Is there a gap in a four-state chain with the moves 01 ↔ 32 and 03 ↔ 11 ↔ 30?

Each site of an infinite chain has the states |0⟩, |1⟩, |2⟩, |3⟩, and H = Σhᵢ, where hᵢ acts on 2 consecutive sites as 3P₁ + P₂ + 2P₃, with orthogonal projectors on
P₁: |01⟩ − 3|32⟩
P₂: |03⟩ − |11⟩ + |30⟩
P₃: |22⟩
Bound Δ, the infimum of the positive spectrum over all finite defects and domain walls between zero-energy states.

All bounds are rounded outwards (lower ones down, upper ones up). The percentage width comes from the printed bounds.

The moves conserve the count N(1) − N(2) + 2N(3). Up to period 3, the repeating patterns on which no term acts are 0, 3, 02, 12, 13, 002, 021, 123 and 133.

Upper bounds. H maps a finite defect in such patterns only to other shapes and positions of it, and any positive level among these is at least Δ (z is the Bloch phase per step, tried at ±1). A search of hundreds of defects for low levels gave these examples:
- …333 0 333… and …333 11 333… form a closed class, which travels in steps of 1. On it 3H = [[2+z+z⁻¹,−1−z⁻¹], [−1−z,1]]. At z = −1 there is 1 zero mode, and the next level is 1/3.
- …000 2012 000… and …000 2322 000… form a closed class, which stays in place. On it 10H = [[3,−9], [−9,47]]. Here the lowest level is (25 − √565)/10 ≤ 0.1231.
- …000 20312 000… belongs to a closed class of 7 shapes, which stays in place. Here there are 2 zero modes, and the next level is at most 0.06964.
- …1313 2121… reaches more than 1000 shapes. Keeping 3, 10, 40, 200, 1000 of them, always adding the narrowest neighbour (widths up to 3, 4, 7, 9, 13), and minimizing ⟨H²⟩/⟨H⟩, which ignores zero modes, gives Δ ≤ 0.586, 0.339, 0.0587, 0.0583, 0.0582.

On 3 sites, h₁+h₂ splits the strings on which it acts into connected classes:
001 032 112 302: [[9,−27,0,0], [−27,91,−10,10], [0,−10,10,−10], [0,10,−10,10]]/30, characteristic polynomial x²(10x² − 40x + 21), eigenvalues 0 (×2), (20 − √190)/10, (20 + √190)/10
003 011 030 110 300 321 (and 1 more with this spectrum): [[10,−10,10,0,0,0], [−10,19,−10,0,0,−27], [10,−10,20,−10,10,0], [0,0,−10,10,−10,0], [0,0,10,−10,10,0], [0,−27,0,0,0,81]]/30, characteristic polynomial x³(90x³ − 450x² + 611x − 231), eigenvalues 0 (×3), 0.645, 1.31, 3.05
010 320 (and 3 more with this spectrum): [[3,−9], [−9,27]]/10, eigenvalues 0, 3
012 322: [[3,−9], [−9,47]]/10, characteristic polynomial 5x² − 25x + 3, eigenvalues (25 − √565)/10, (25 + √565)/10
022 (and 4 more with this spectrum): 2
033 113 303 311 330: [[1,−1,1,0,0], [−1,1,−1,0,0], [1,−1,2,−1,1], [0,0,−1,1,−1], [0,0,1,−1,1]]/3, eigenvalues 0 (×3), 2/3, 4/3
203 211 230: [[1,−1,1], [−1,1,−1], [1,−1,1]]/3, eigenvalues 0 (×2), 1
222: 4

Lower bounds. Let εₘ be the least nonzero level of m consecutive terms with open ends. Terms more than 1 apart commute, so their products are ≥ 0, and ‖h‖ ≤ 3. Squaring the block and adding its translates, as Knabe did, then gives Δ ≥ (mεₘ − 3)/(m − 1), which no length below makes positive. More flexibly, a semidefinite program makes Σᵢⱼhᵢhⱼ/(m − |i − j|) − γΣhᵢ/m + Y⊗1 − 1⊗Y ≥ 0 on the block, where Y acts on the excited states of m − 1 terms, within each class of strings that they connect. Over all translates Y cancels and only distant products are missing, so H² ≥ γH and Δ ≥ γ.
m | largest matrix | εₘ ≥ | in the class of | unknowns in Y | γ | seconds
2 | 6 | 0.1230 | 012 | 3 | fails (≈ −0.24) | 0.02
3 | 18 | 0.0696 | 0312 | 32 | 0.0527 | 0.2
4 | 46 | 0.0606 | 03312 | 313 | 0.0566 | 0.7
5 | 132 | 0.0590 | 031312 | 3151 | 0.0569 | 13

What mattered at m = 4. Each version of that inequality is limited by a worst block state (uncertified), whose products at distance 0, 1, … add up to about the best γ, in units of its energy. With Y = 0 it has <1, 4, 42, 54% of its energy on successive terms, whereas Y forces equal shares.
version | % of its energy in the leading parts of h | products by distance | γ
Y = 0 | P₃: 55, P₁: 41, P₂: 4 | 2.368, −3.060, ≈0, ≈0 | none
no products beyond distance 1 | P₃: 51, P₁: 39, P₂: 10 | 2.286, −2.440 | none
full | P₃: 50, P₁: 35, P₂: 15 | 2.2002, −2.1442, 0.0006, ≈0 | 0.0566

So 0.0569 ≤ Δ ≤ 0.0582, a width of 2.2% of the upper bound.